The monomer–dimer gas on a two-dimensional net with coordination 4

The infinite net has sites A, B, C and D in each cell (r₁,r₂). The bonds are A–B, A–B(1,0), A–C, A–C(0,−1), B–D, B–D(−1,0), C–D, C–D(0,−1) and their translates, where a bare letter means cell 0. Dimers cover bonds, no two sharing a site, with activity z = 1/4. Bound the pressure p = lim (ln Z)/N per site.

Bounds are rounded outwards (lower ones down, upper ones up). Gaps and percentages come from the printed numbers.

By Heilmann–Lieb the matching polynomial's roots are real, with squares x ≤ 4(4 − 1) = 12. So p is the mean of g(x) = ½ ln(1 + (1/4)x), whose derivatives alternate in sign. By Godsil, ⟨xᵏ⟩ counts closed walks of length 2k on the tree of self-avoiding paths.

From A or D, the paths of 1, 2, … steps number 4, 12, 36, 100, 284, and the closed walks of 2, 4, … steps 4, 4² + 4×3 = 28, 4³ + 2×4×12 + 4×3² + 36 = 232, then 2084 and 19624.
From B, the paths of 1, 2, … steps number 4, 12, 36, 100, 284, and the closed walks of 2, 4, … steps 4, 4² + 4×3 = 28, 4³ + 2×4×12 + 4×3² + 36 = 232, then 2084 and 19624.
From C, the paths of 1, 2, … steps number 4, 12, 36, 100, 284, and the closed walks of 2, 4, … steps 4, 4² + 4×3 = 28, 4³ + 2×4×12 + 4×3² + 36 = 232, then 2084 and 19624.
With four rings of 4 bonds per cell, the mean first departs from that on the tree of all non-reversing paths at k = 4: 2092 − 8×4/4 = 2084.

For k = 0, 1, …, the moments mₖ = ⟨xᵏ⟩ begin 1, 4, 28, 232, 2084, 19624, 190600, 1892328. The means of (12 − x)xᵏ begin 8, 20, 104, 700, 5384, 44888.

A Gauss, Radau or Lobatto rule replaces the spectrum by a few weighted nodes with the same moments up to order K, fixing none, one or both ends of x's range as nodes. The others are the roots of a polynomial that is orthogonal under the weight which vanishes at those ends. The rule integrates a Hermite interpolant of g, whose remainder has one sign, so rules with a node at 0 give lower bounds and the others upper bounds.
K = 1: Lobatto gives (2/3) g(0) + (1/3) g(12), so p ≥ 0.231.
   Gauss gives g(4), so p ≤ 0.347.
K = 2: Radau gives (3/7) g(0) + (4/7) g(7), so p ≥ 0.289.
   Radau gives (16/19) g(5/2) + (3/19) g(12) ≈ 0.2044 + 0.1094, so p ≤ 0.314.
K = 3: Lobatto gives (9/26) g(0) + (125/221) g(26/5) + (3/34) g(12) ≈ 0 + 0.23555 + 0.06116, so p ≥ 0.2967.
   Gauss, from the roots of x² − 10x + 12, gives 0.6387 g(5 − √13) + 0.3613 g(5 + √13) ≈ 0.0955 + 0.2074, so p ≤ 0.3029.
K = 4: Radau, from the roots of 9x² − 115x + 283, gives (75/283) g(0) + 0.4811 g(3.327) + 0.25387 g(9.4505) ≈ 0 + 0.1456 + 0.1539, so p ≥ 0.2995.
   Radau, from the roots of 27x² − 220x + 199, gives 0.5539 g((110 − 31√7)/27) + 0.39427 g((110 + 31√7)/27) + (75/1447) g(12) ≈ 0.06381 + 0.20142 + 0.03593, so p ≤ 0.3012.
K = 5: Lobatto, from the roots of 199x² − 2180x + 4371, gives 0.2300 g(0) + 0.44399 g(2.6424) + 0.29431 g(8.3123) + 0.03170 g(12) ≈ 0 + 0.11259 + 0.16545 + 0.02197, so p ≥ 0.30001.
   Gauss, from the roots of 75x³ − 1176x² + 4535x − 2612, gives 0.4515 g(0.6960) + 0.360076 g(5.02373) + 0.18843 g(9.9603) ≈ 0.036214 + 0.146472 + 0.117762, so p ≤ 0.30045.
K = 6: Radau, from the roots of 653x³ − 12103x² + 63302x − 81353, gives 0.190933 g(0) + 0.384198 g(1.9120) + 0.279565 g(6.3317) + 0.145304 g(10.291) ≈ 0 + 0.07505 + 0.13264 + 0.09251, so p ≥ 0.30020.
   Radau, from the roots of 3016x³ − 41699x² + 136804x − 63823, gives 0.4029 g(0.5574) + 0.3481 g(4.175) + 0.22924 g(9.0939) + 0.01979 g(12) ≈ 0.02628 + 0.12441 + 0.13592 + 0.01372, so p ≤ 0.30033.

Gaps are relative to the last row's midpoint, p ≈ 0.300, and K = 9 is skipped.
K | p ≥ | p ≤ | gap/p
6 | 0.30020 | 0.30033 | 0.043%
7 | 0.300238 | 0.300274 | 0.012%
8 | 0.300253 | 0.300264 | 0.0037%
10 | 0.30025743 | 0.30025831 | 0.00029%
11 | 0.30025766 | 0.30025793 | 9.0×10⁻⁵%
These rules and 16 exact moments took 3 s. The Mayer series begins 1/2 − 7/16 + 29/48 − 521/512 ≈ −0.3509, with growing terms from the second on. Over a range of z, K = 8 gives:
z | p ≥ | p ≤
1/16 | 0.104371 | 0.104372
1/8 | 0.182748 | 0.182749
1/4 | 0.300253 | 0.300264
1/2 | 0.46068 | 0.46086
1 | 0.6619 | 0.6635
5/2 | 0.9787 | 0.9887

The covered share of the sites is ρ = ⟨zx/(1 + zx)⟩. Its derivatives in x alternate too, and the rules without the top node are Padé approximants. These are the first few.
ρ ≤ 4z/(1 + 4z) = 0.5000
ρ ≥ 4z/(1 + 7z) ≥ 0.3636
ρ ≤ (4z + 12z²)/(1 + 10z + 12z²) ≤ 0.4118
ρ ≥ (36z + 208z²)/(9 + 115z + 283z²) ≥ 0.3968
ρ ≤ (300z + 2604z² + 2612z³)/(75 + 1176z + 4535z² + 2612z³) ≤ 0.4019
K = 11 gives 0.4006135 ≤ ρ ≤ 0.4006168. The Bethe approximation, which ignores rings, gives p ≈ 0.30010, and that lies 0.053% of p below the lower bound. As z → ∞, the upper rule for ½⟨ln x⟩ puts the entropy of close-packed dimers at most 0.3526 per site, where the Brègman–Kahn–Lovász bound ln(4!)/8 is 0.3973.